A one-dimensional complex A₄B with contact forces

The real line holds four bosons A of mass 3 and charge −1 and one particle B of mass 5 and charge 4. H = Σpᵢ²/2mᵢ + Σgᵢⱼδ(xᵢ − xⱼ) over ten pairs (ħ = 1), with the charges' products g(AA) = 1 and g(AB) = −4. Is A₄B stable, and where is the bottom E of its spectrum?

Decimal bounds, including those on the margin of stability, are rounded outwards (lower ones down, upper ones up). Percentages come from the printed bounds.

A pair of reduced mass μ has the cusp exp(−κ|x|), with κ = −μg: κ(AA) = −1 × 3/2 = −3/2 and κ(AB) = 4 × 15/8 = 15/2. So AB is bound at −½ × 15/2 × 4 = −15.

Hall–Post: the internal kinetic energy is the sum of the pairs' relative ones with weights (mᵢ + mⱼ)/17, and each weight divides that pair's energy. Dropping the AA repulsion leaves E ≥ −4 × 15/(8/17) = −255/2 = −127.5000.

Barta: E is at least the least Hψ/ψ of any positive ψ. The product ψ of the ten cusps cancels every δ, and decays in each gap at the rate a = Σκ of the pairs spanning it. With vᵢ = −∂ᵢ ln ψ/mᵢ, the three orderings up to reflection have
ordering | a | v | Hψ/ψ = −Σ½mv² | probability
AAAAB | 3, 9, 18, 30 | −1, −2, −3, −4, 6 | −3/2 − 6 − 27/2 − 24 − 90 = −135 | 1/21
AAABA | 3, 9, 18, 3 | −1, −2, −3, 3, 1 | −3/2 − 6 − 27/2 − 45/2 − 3/2 = −45 | 10/21
AABAA | 3, 9, 9, 3 | −1, −2, 0, 2, 1 | −3/2 − 6 − 6 − 3/2 = −15 | 10/21
The least value, in AAAAB, proves E ≥ −135. The probabilities go as 1/Πa, halved for AABAA with no separate mirror image, and averaging gives E ≤ −35.

The v need not be a gradient. Squaring ∂ᵢ + mᵢvᵢ proves E ≥ −max Σ½mv² whenever the separation speeds of two neighbours, before and after their exchange, add up to at least −2g: −2 for AA and 8 for AB. The optimum rounds to this, with v reversed and negated in mirror images.
ordering | v | Σ½mv²
AAAAB | 0, −0.87, −1.87, −2.87, 3.37 | 47.1283
AAABA | −1.07, −2.07, −3.07, 1.67, 3.43 | 46.90165
AABAA | −2.26, −3.26, 0, 3.26, 2.26 | 47.2056
In AAABA, for instance, AA has 2 × (−1) = −2, AB has 4.74 + 3.26 = 8 with AABAA and BA has 1.76 + 6.24 = 8 with AAAAB. Hence E ≥ −47.2056.

For an upper bound, let the rate in a gap depend freely on the two groups that it separates: a = 5.8 for A–A₃B, 23.9 for B–A₄, 12.3 for A₂–A₂B and 18.4 for AB–A₃.
ordering | probability, rounded to sum to 1 | v | Σ½mv² | contacts Σga
AAAAB | 0.1219 | −29/15, −13/6, −61/30, −11/6, 4.78 | 81.01 | 5.8 + 12.3 + 18.4 − 95.6 = −59.1
AAABA | 0.5024 | −29/15, −13/6, −61/30, 2.52, 29/15 | 40.33 | 5.8 + 12.3 − 73.6 − 23.2 = −78.7
AABAA | 0.3757 | −29/15, −13/6, 0, 13/6, 29/15 | 25.30 | 5.8 − 49.2 − 49.2 + 5.8 = −86.8
The unrounded entries give E ≤ −39.7118, and sums of 3, 8 and 24 such functions, with identical particles told apart and then symmetrized, give −41.4115, −41.6303 and −41.8418 (14 s).

Against E ≤ −41.8418, relative gaps are 205% for Hall–Post, 223% for Barta and 12% for the unrounded v, whose bound is −47.0442 (10 ms). Dropping the AA repulsion lowers that to −65.464. Uncertified, the optimum's multipliers (and the trial state) give probability 0.459 (0.496) to AAABA, 0.259 (0.334) to AABAA and 0.282 (0.170) to AAAAB, while ⟨δ⟩ is 2.06 (2.79) for AA and 6.65 (6.27) for AB.

The same bound on the fragments gives thresholds of at least −38.4010 for A + A₃B, at least −27.8150 for A₂ + A₂B, −15 for AB + A₃ and 0 for B + A₄. So A₄B is stable, by at least 3.4408, or about 8.2% of |E|.